A Schur complement for two electrons on a ring of eight sites

The bonds ⟨ij⟩ are 1–2, 1–8, 2–3, 3–4, 4–5, 5–6, 6–7, 7–8. An up and a down electron hop with amplitude −t, and have energy U on the same site and V on bonded sites. Enclose the lowest eigenvalue E₀ for
  (a) t = 1; U = 8; V = −4
  (b) t = 1; U = 3; V = −2
  (c) t = 1; U = −8; V = 2

Bounds, including intermediate ones, are rounded outwards (lower ones down, upper ones up). Percentages come from the rounded numbers as printed.

(a) Let ψ depend on the particles' sites, in the order named. No off-diagonal element is positive, so by Perron–Frobenius some ground state is nonnegative and has every symmetry. Up to the site permutations (1 2 3 4 5 6 7 8) and (1 3)(4 8)(5 7), and exchanging the electrons, the amplitudes (with their weights) are ψ₁ on [1,1] (8), ψ₂ on [1,2] (16), ψ₃ on [1,3] (16), ψ₄ on [1,4] (16), ψ₅ on [1,5] (8). The weight w counts the configurations that share an amplitude. H is symmetric for the squared norm Σ wψ², and ⟨H⟩ = Σ wψ(Hψ)/Σ wψ². On the amplitudes, H acts as
  (Hψ)₁ = 8ψ₁ − 4ψ₂
  (Hψ)₂ = −2ψ₁ − 4ψ₂ − 2ψ₃
  (Hψ)₃ = −2ψ₂ − 2ψ₄
  (Hψ)₄ = −2ψ₃ − 2ψ₅
  (Hψ)₅ = −4ψ₄

Single out ψ₂, which has the lowest diagonal entry. Call its index a, and write Hₐₖ for the coefficient of ψₖ in (Hψ)ₐ. The block Q of the other amplitudes has no positive off-diagonal element. So for any positive vector u, it exceeds the diagonal matrix of the ratios dₖ = (Qu)ₖ/uₖ by a sum of squares. Eliminating those amplitudes then proves H ≥ E, if E is below every dₖ and Σₖ HₐₖHₖₐ/(dₖ − E) ≤ Hₐₐ − E. With u = (1, …, 1) the ratios are 8, −2, −4, −4, and E = −5.68 passes:
  8/(8 + 5.68) + 4/(−2 + 5.68) ≤ 1.6718 ≤ −4 + 5.68 = 1.68.

With u = (3, 5, 3, 3) the ratios are 8, −6/5, −16/3, −4, and E = −5.52 passes:
  8/(8 + 5.52) + 4/(−6/5 + 5.52) ≤ 1.5177 ≤ −4 + 5.52 = 1.52.

For an upper bound, ψ = (5, 18, 8, 4, 3) has Hψ = (−32, −98, −44, −22, −16) and ⟨H⟩ = (−1280 − 28224 − 5632 − 1408 − 384)/(200 + 5184 + 1024 + 256 + 72) = −2308/421 ≤ −5.4821. Second-order perturbation theory, Hₐₐ − Σₖ HₐₖHₖₐ/(Hₖₖ − Hₐₐ), gives −4 − 2/3 − 1 ≈ −5.667, provably too low.

Hence −5.52 ≤ E₀ ≤ −5.4821, a gap of 2.6% of the trial energy's depth below the best unsymmetrized configuration (at −4). Numerically (uncertified) E₀ ≈ −5.4841, so the lower bound has 95% of the slack.

(b) Now
  (Hψ)₁ = 3ψ₁ − 4ψ₂
  (Hψ)₂ = −2ψ₁ − 2ψ₂ − 2ψ₃
  (Hψ)₃ = −2ψ₂ − 2ψ₄
  (Hψ)₄ = −2ψ₃ − 2ψ₅
  (Hψ)₅ = −4ψ₄

Single out ψ₂. With u = (1, …, 1) the ratios are 3, −2, −4, −4, and E = −4.6 passes:
  8/(3 + 4.6) + 4/(−2 + 4.6) ≤ 2.5911 ≤ −2 + 4.6 = 2.6.

With u = (6, 8, 7, 7) the ratios are 3, −7/4, −30/7, −4, and E = −4.52 passes:
  8/(3 + 4.52) + 4/(−7/4 + 4.52) ≤ 2.5079 ≤ −2 + 4.52 = 2.52.

For an upper bound, ψ = (7, 13, 9, 7, 6) has Hψ = (−31, −58, −40, −30, −28) and ⟨H⟩ = (−1736 − 12064 − 5760 − 3360 − 1344)/(392 + 2704 + 1296 + 784 + 288) = −3033/683 ≤ −4.4407. Second-order perturbation theory gives −2 − 8/5 − 2 = −5.6, provably too low.

Hence −4.52 ≤ E₀ ≤ −4.4407, a gap of 3.2% of the trial energy's depth below the best unsymmetrized configuration (at −2). Numerically E₀ ≈ −4.4417, so the lower bound has 99% of the slack.

(c) Now
  (Hψ)₁ = −8ψ₁ − 4ψ₂
  (Hψ)₂ = −2ψ₁ + 2ψ₂ − 2ψ₃
  (Hψ)₃ = −2ψ₂ − 2ψ₄
  (Hψ)₄ = −2ψ₃ − 2ψ₅
  (Hψ)₅ = −4ψ₄

Single out ψ₁. With u = (1, …, 1) the ratios are 0, −4, −4, −4, and E = −8.9 passes:
  8/(0 + 8.9) ≤ 0.8989 ≤ −8 + 8.9 = 0.9.

With u = (2, 1, 1, 1) the ratios are 1, −6, −4, −4, and E = −8.82 passes:
  8/(1 + 8.82) ≤ 0.8147 ≤ −8 + 8.82 = 0.82.

For an upper bound, ψ = (20, 4, 1, 0, 0) has Hψ = (−176, −34, −8, −2, 0) and ⟨H⟩ = (−28160 − 2176 − 128)/(3200 + 256 + 16) = −272/31 ≤ −8.7741. Second-order perturbation theory gives −8 − 4/5 = −8.8, within the bounds.

Hence −8.82 ≤ E₀ ≤ −8.7741, a gap of 5.9% of the trial energy's depth below the best unsymmetrized configuration (at −8). Numerically E₀ ≈ −8.7772, so the lower bound has 93% of the slack.